Choosing moments to bound the energy of a seven-site cluster with 14 bonds in the attractive Hubbard model

The seven sites have one orbital each, and the 14 bonds are 1–2–3–4–5–6, 1–3, 1–4, 1–5, 2–4, 2–5, 3–5, 4–6, 4–7 and 5–7. The Hamiltonian is H = −t Σ hᵢⱼ + U Σ nᵢ↑nᵢ↓, where hᵢⱼ = Σσ (c†ᵢσ cⱼσ + h.c.) hops along a bond. Here t = 1 and U = −2, so energies are in units of t.

E₀ is the lowest energy of this finite lattice model with seven electrons. Which of 10 families of constraints raise a lower bound on it most cheaply?

Bounds are rounded outwards (lower ones down, upper ones up), and in the table of candidates, shares between 1.5% and 2% are rounded down. Unless stated otherwise, gaps and percentages come from the printed numbers.

The one-electron levels are −4.404, −0.818, 0, 1 (three times) and 2.222, so seven free electrons leave an open shell, with one in the three orbitals at 1, at a total of −9.44. With the interaction, the best determinant found gives E₀ ≤ −13.6207, and a Lanczos vector of spin 1/2 over 1225 determinants gives E₀ ≤ −13.7629. Their difference, 0.1422, serves as the correlation energy.

A ground state chosen with total Sᶻ = ½ makes the matrix ⟨A†B⟩ positive semidefinite for A, B in any list of operators, and has ⟨A†(Σnᵢ − 7)⟩ = ⟨A†(Sᶻ − ½)⟩ = 0, so the least ⟨H⟩ under these conditions is a lower bound. The first list has 1, cᵢσ, nᵢ, nᵢ↑nᵢ↓, cᵢ↑cᵢ↓, the spins Sᵢ and their adjoints. Averaging over the 24 permutations of the sites that preserve H leaves 78 unknown moments, and the bound is −15.4434, which up to rounding is the free value plus U for three pairs. No state has the optimal moments found. They make site 6 empty, single and double with probabilities p₀ = 0.1886, p₁ = 0.0002 and p₂ = 0.8112, for which Cauchy–Schwarz limits √(⟨h₄₆⟩² + ⟨h₅₆⟩²) to √(8p₁)(√p₀ + √p₂) = 0.05, yet they have √(0.839² + 0.839²) = 1.19.

At site 1 the equations of motion are
  [c₁↑, H] = −c₂↑ − c₃↑ − c₄↑ − c₅↑ − 2n₁↓c₁↑,
  [n₁↓c₁↑, H] = −2n₁↓c₁↑ − (n₁↓c₂↑ − S⁻₁c₂↓ + c†₂↓c₁↑c₁↓) − (n₁↓c₃↑ − S⁻₁c₃↓ + c†₃↓c₁↑c₁↓) − (n₁↓c₄↑ − S⁻₁c₄↓ + c†₄↓c₁↑c₁↓) − (n₁↓c₅↑ − S⁻₁c₅↓ + c†₅↓c₁↑c₁↓).
They suggest some of these 10 candidates, each taken together with adjoints, spin-rotated images and i ↔ j:
- Hubbard operators: nᵢ↓cᵢ↑ on the 7 sites
- spin-flip hops: c†ᵢ↑cⱼ↓ on the 14 bonds
- singlet pairs: cᵢ↑cⱼ↓ − cᵢ↓cⱼ↑ on the 14 bonds
- charge-dressed electrons: nᵢcⱼ↑ on the 14 bonds
- pair-dressed holes: c†ⱼ↓cᵢ↑cᵢ↓ on the 14 bonds
- electron triples: cᵢ↑cᵢ↓cⱼ↑ on the 14 bonds
- spin-dressed Hubbard operators: Sᶻᵢ(nⱼ↓ − ½)cⱼ↑ + S⁻ᵢ(nⱼ↑ − ½)cⱼ↓ on the 14 bonds
- distant charge dressings: nᵢcₖ↑ on the 7 pairs i, k two bonds apart
- distant hops: c†ᵢσ cₖσ′ on the 7 pairs i, k two bonds apart
- two-site density matrices: ρ ⪰ 0 on the 14 bonds

Each round tries every candidate left. The table gives the share of the remaining gap that it closes, and in brackets the moments that it adds. Of those that close at least 2% and a third of the round's largest share, the best per added moment is kept. A row ends when its family is kept. We stop after six rounds. Figures for sets whose bounds aren't printed use unrounded values.

candidate | round 1 | round 2 | round 3 | round 4 | round 5 | round 6
Hubbard operators | 87% (30)
spin-flip hops | 44% (114) | 1% (102) | 29% (78) | 4% (65) | 3% (65) | 5% (65)
singlet pairs | 8% (32) | 0% (26) | 0% (26) | 0% (16) | 0.3% (16) | 0% (16)
charge-dressed electrons | 7% (133) | 51% (127)
pair-dressed holes | 0% (117) | 35% (139) | 82% (148)
electron triples | 0% (142) | 0% (126) | 0.4% (90) | 13% (10) | 10% (10)
spin-dressed Hubbard operators | 9% (163) | 3% (149) | 3% (263) | 17% (334) | 10% (334) | 6% (334)
distant charge dressings | 0% (49) | 12% (49) | 17% (61) | 24% (81) | 25% (81) | 25% (81)
distant hops | 12% (59) | 0% (53) | 1.8% (43) | 3% (43) | 4% (43) | 4% (43)
two-site density matrices | 38% (20) | 12% (0) | 2% (0) | 8% (0)

round | added | moments | largest block | seconds for the kept set | E₀ ≥ | gap/correlation energy
1 | Hubbard operators | 108 | 11 | 0.07 | −13.9841 | 156%
2 | charge-dressed electrons | 235 | 17 | 0.2 | −13.8711 | 76%
3 | pair-dressed holes | 383 | 27 | 0.4 | −13.7829 | 14%
4 | two-site density matrices | 383 | 27 | 0.5 | −13.7813 | 13%
5 | electron triples | 393 | 27 | 0.6 | −13.7795 | 12%
6 | distant charge dressings | 474 | 29 | 0.6 | −13.7754 | 8.8%

The pair-dressed holes work together with the Hubbard operators: they raise the bound by under 0.001 in round 1, but by 0.077 in round 2. Once the Hubbard operators are in, the gain from spin-flip hops falls from 0.738 to 0.001. Leaving one family out of the final set multiplies its gap by 14 (Hubbard operators), 3.8 (charge-dressed electrons), 7.0 (pair-dressed holes), 1.06 (two-site density matrices), 1.10 (electron triples) and 1.33 (distant charge dressings).

Here are some uncertified moments of the optima found, beside the symmetry-averaged trial state's.

moment | round 1 | round 2 | round 6 | trial state
⟨n₁⟩ | 0.753 | 0.771 | 0.861 | 0.878
⟨n₄⟩ | 0.753 | 0.664 | 0.487 | 0.455
⟨n₆⟩ | 1.618 | 1.679 | 1.721 | 1.728
⟨n₁↑n₁↓⟩ | 0.226 | 0.216 | 0.219 | 0.220
⟨n₄↑n₄↓⟩ | 0.209 | 0.151 | 0.079 | 0.068
⟨n₆↑n₆↓⟩ | 0.703 | 0.734 | 0.758 | 0.761
⟨h₁₂⟩ | 0.832 | 0.800 | 0.725 | 0.713
⟨h₁₄⟩ | 0.492 | 0.504 | 0.514 | 0.515
⟨h₄₅⟩ | 0.499 | 0.589 | 0.853 | 0.898
⟨h₄₆⟩ | 0.759 | 0.756 | 0.749 | 0.749

The mean occupations per one-electron orbital, each rounded on its own, are:

level | round 1 | round 2 | round 6 | trial state
−4.404 | 1.986 | 1.974 | 1.978 | 1.978
−0.818 | 1.883 | 1.903 | 1.922 | 1.929
0.000 | 1.896 | 1.963 | 1.989 | 1.991
1.000 | 0.392 | 0.371 | 0.353 | 0.350
2.222 | 0.058 | 0.047 | 0.053 | 0.052

With the multipliers checked in interval arithmetic, the families kept give −13.7754 ≤ E₀ ≤ −13.7629. For other values of U, here is the bracket with the first list and Hubbard operators, and the share of it that one more family closes.

U | −8 | 1 | 2 | 4 | 8 | 16
E₀ ≤ | −29.438 | −7.579 | −6.062 | −4.502 | −2.835 | −1.560
E₀ ≥ | −30.441 | −7.734 | −6.951 | −5.810 | −4.355 | −2.810
spin-flip hops | 0.1% | 0% | 0% | 0% | 0% | 0%
singlet pairs | 0% | 4% | 18% | 12% | 10% | 10%
charge-dressed electrons | 34% | 56% | 24% | 20% | 18% | 15%
pair-dressed holes | 32% | 23% | 19% | 12% | 7% | 5%
electron triples | 0% | 0% | <0.1% | 0.4% | 6% | 14%
spin-dressed Hubbard operators | 9% | 14% | 21% | 22% | 30% | 59%
distant charge dressings | 7% | 6% | 4% | 3% | 1% | 0.1%
distant hops | 0% | 0% | <0.1% | 0% | 0% | 0%
two-site density matrices | 28% | 18% | 31% | 33% | 38% | 45%